Forces and potentials from energy bounds for ¹Σ⁺ and ³Π in OH⁷⁺ at R = 0.6 bohr

Two electrons move in the continuum around fixed nuclei: O and H are a distance R apart, where R = 0.6. In atomic units Ĥ = h₁ + h₂ + 1/r₁₂, with h = −∇²/2 − 8/r_O − 1/r_H. Energies omit the nuclear repulsion, 8/0.6 ≈ 13.333. The point group is C∞v, of whose rotations about the z axis only multiples of 45° are used to sort the states. In each of the sectors ¹Σ⁺ (totally symmetric) and ³Π (transforming like x), the levels are E₀ ≤ E₁ ≤ …, with each multiplet counted once. What does an enclosure of E₀ prove about the exact state?

Bounds are rounded outwards (lower ones and ρ down, upper ones up), and the factor 2λ + 2c − s is rounded up. Relative widths come from the printed numbers.

Certified lower bounds on the levels of h include −33.672 (1σ), −10.353 (2σ), −9.329 (1π), −8.985 (3σ), −4.527 (2π) and −4.262 (3π). Their sums bound the levels of Ĥ, as the repulsion is positive. Bazley's projection, 1/r₁₂ ≥ (Q r₁₂ Q)⁻¹ with Q spanned by the pairs of 27 orbitals, restores part of it:

sector | some low configurations without repulsion | Bazley's E₀ ≥ | Bazley's E₁ ≥
¹Σ⁺ | (1σ)² −67.344, 1σ 2σ −44.025, 1σ 3σ −42.657 | −62.839 | −42.100
³Π | 1σ 1π −43.001, 1σ 2π −38.199, 1σ 3π −37.934 | −41.233 | −37.284

A normalized ψ of K correlated Gaussians has λ = ⟨Ĥ⟩ and r = (Ĥ − λ)ψ. Even with half its kinetic energy, h is certified to stay above −67. So with T the electrons' kinetic energy and any s > 0, Ĥ + c ≥ (T + s)/2 for c = 134 + s/2. Given ρ ≤ E₁ and μ ≥ ⟨r|(Ĥ + c)⁻¹|r⟩, the weighted Temple inequality bounds λ − E₀ by ε = μ(ρ + c)/(ρ − λ). Where Bazley's bound on E₀ is closer, ε is the distance to that. The part χ of ψ orthogonal to the exact state lies above ρ and has ⟨χ|Ĥ − E₀|χ⟩ ≤ ε, so ‖χ‖² ≤ b = ε/(ρ − λ) and ⟨χ|T|χ⟩ ≤ τ = 2ε + (2λ + 2c − s)b. By hydrogen's inequality ⟨χ|1/r|χ⟩ ≤ ‖χ‖‖∇χ‖, its 1/r₁₂ is at most √(bτ), and its Σ1/r over both electrons twice that. For an operator A ≥ 0, √⟨A⟩ obeys the triangle inequality, so the exact mean lies between the two values (√⟨ψ|A|ψ⟩ ± √⟨χ|A|χ⟩)², once the larger is divided by 1 − b. Each step is rounded outwards, with μ covering the rounding of λ, and each ± has one more unit in its last digit for the rounding of the root before it.

¹Σ⁺ has ρ = −42.1, s = 50 and c = 159. Some smaller bases give:

K | λ | μ | ε | b | τ | √(T in ψ) ± √τ | exact T
16 | −62.4957 | 0.00796 | 0.0457 | 0.00225 | 0.414 | 7.691 ± 0.645 | [49, 70]
32 | −62.49972 | 0.000518 | 0.00297 | 0.000146 | 0.0269 | 7.690 ± 0.166 | [56.6, 61.8]
64 | −62.499912 | 2.37×10⁻⁵ | 0.000136 | 6.67×10⁻⁶ | 0.00123 | 7.6901 ± 0.0352 | [58.5, 59.7]

At K = 128 (12 s), λ = −62.4999201 and μ = 3.72×10⁻⁶. Rounding up, ε = 0.0000214, b = 0.0000214/20.3999201 = 1.05×10⁻⁶, τ = 2·0.0000214 + 143.01·1.05×10⁻⁶ = 0.000193 and √(bτ) = 1.43×10⁻⁵.

A | mean in ψ | its root ± √(bound in χ) | exact mean | relative width
T | 59.13808 | 7.6901 ± 0.0140 | [58.92, 59.36] | 0.74%
1/r₁₂ | 4.686549 | 2.16484 ± 0.00380 | [4.670, 4.704] | 0.73%
Σ1/r_O | 15.371049 | 3.92059 ± 0.00536 | [15.329, 15.414] | 0.55%
Σ1/r_H | 3.356154 | 1.83198 ± 0.00536 | [3.336, 3.376] | 1.2%

³Π has ρ = −37.29, s = 50 and c = 159 (its Gaussians also reach ³Φ, which Bazley's bound puts above −37.272). Some smaller bases give:

K | λ | μ | ε | b | τ | √(T in ψ) ± √τ | exact T
16 | −41.207 | 0.0103 | 0.026 | 0.00664 | 1.29 | 6.23 ± 1.15 | [25, 55]
32 | −41.2141 | 0.00119 | 0.0189 | 0.00482 | 0.933 | 6.231 ± 0.967 | [27, 53]
64 | −41.21462 | 0.000200 | 0.00621 | 0.00159 | 0.308 | 6.231 ± 0.556 | [32, 47]

At K = 128 (16 s), λ = −41.21467 and μ = 4.25×10⁻⁵. Rounding up, ε = 0.00132, b = 0.00132/3.92467 = 0.000337, τ = 2·0.00132 + 185.58·0.000337 = 0.0652 and √(bτ) = 0.00469.

A | mean in ψ | its root ± √(bound in χ) | exact mean | relative width
T | 38.8296 | 6.231 ± 0.257 | [35.6, 42.2] | 17%
1/r₁₂ | 1.71385 | 1.3091 ± 0.0686 | [1.53, 1.90] | 22%
Σ1/r_O | 9.84633 | 3.1379 ± 0.0970 | [9.2, 10.5] | 13%
Σ1/r_H | 2.98749 | 1.7284 ± 0.0970 | [2.66, 3.34] | 23%

The total energy E is E₀ ∈ [λ − ε, λ] plus the centres' own [13.3333, 13.3334]. The virial theorem gives the force on a uniform stretch, −R dE/dR = E + ⟨T⟩:

state | E | E + ⟨T⟩ | dE/dR | the frame tends to
¹Σ⁺ | [−49.1667, −49.1665] | [9.7533, 10.1935] | [−16.99, −16.25] | expand
³Π | [−27.8827, −27.8812] | [7.7173, 14.3188] | [−24, −12] | expand

The exact means are ordered (with overlapping ones in braces) as follows.
T: ³Π < ¹Σ⁺
1/r₁₂: ³Π < ¹Σ⁺
Σ1/r_O: ³Π < ¹Σ⁺
Σ1/r_H: {³Π, ¹Σ⁺}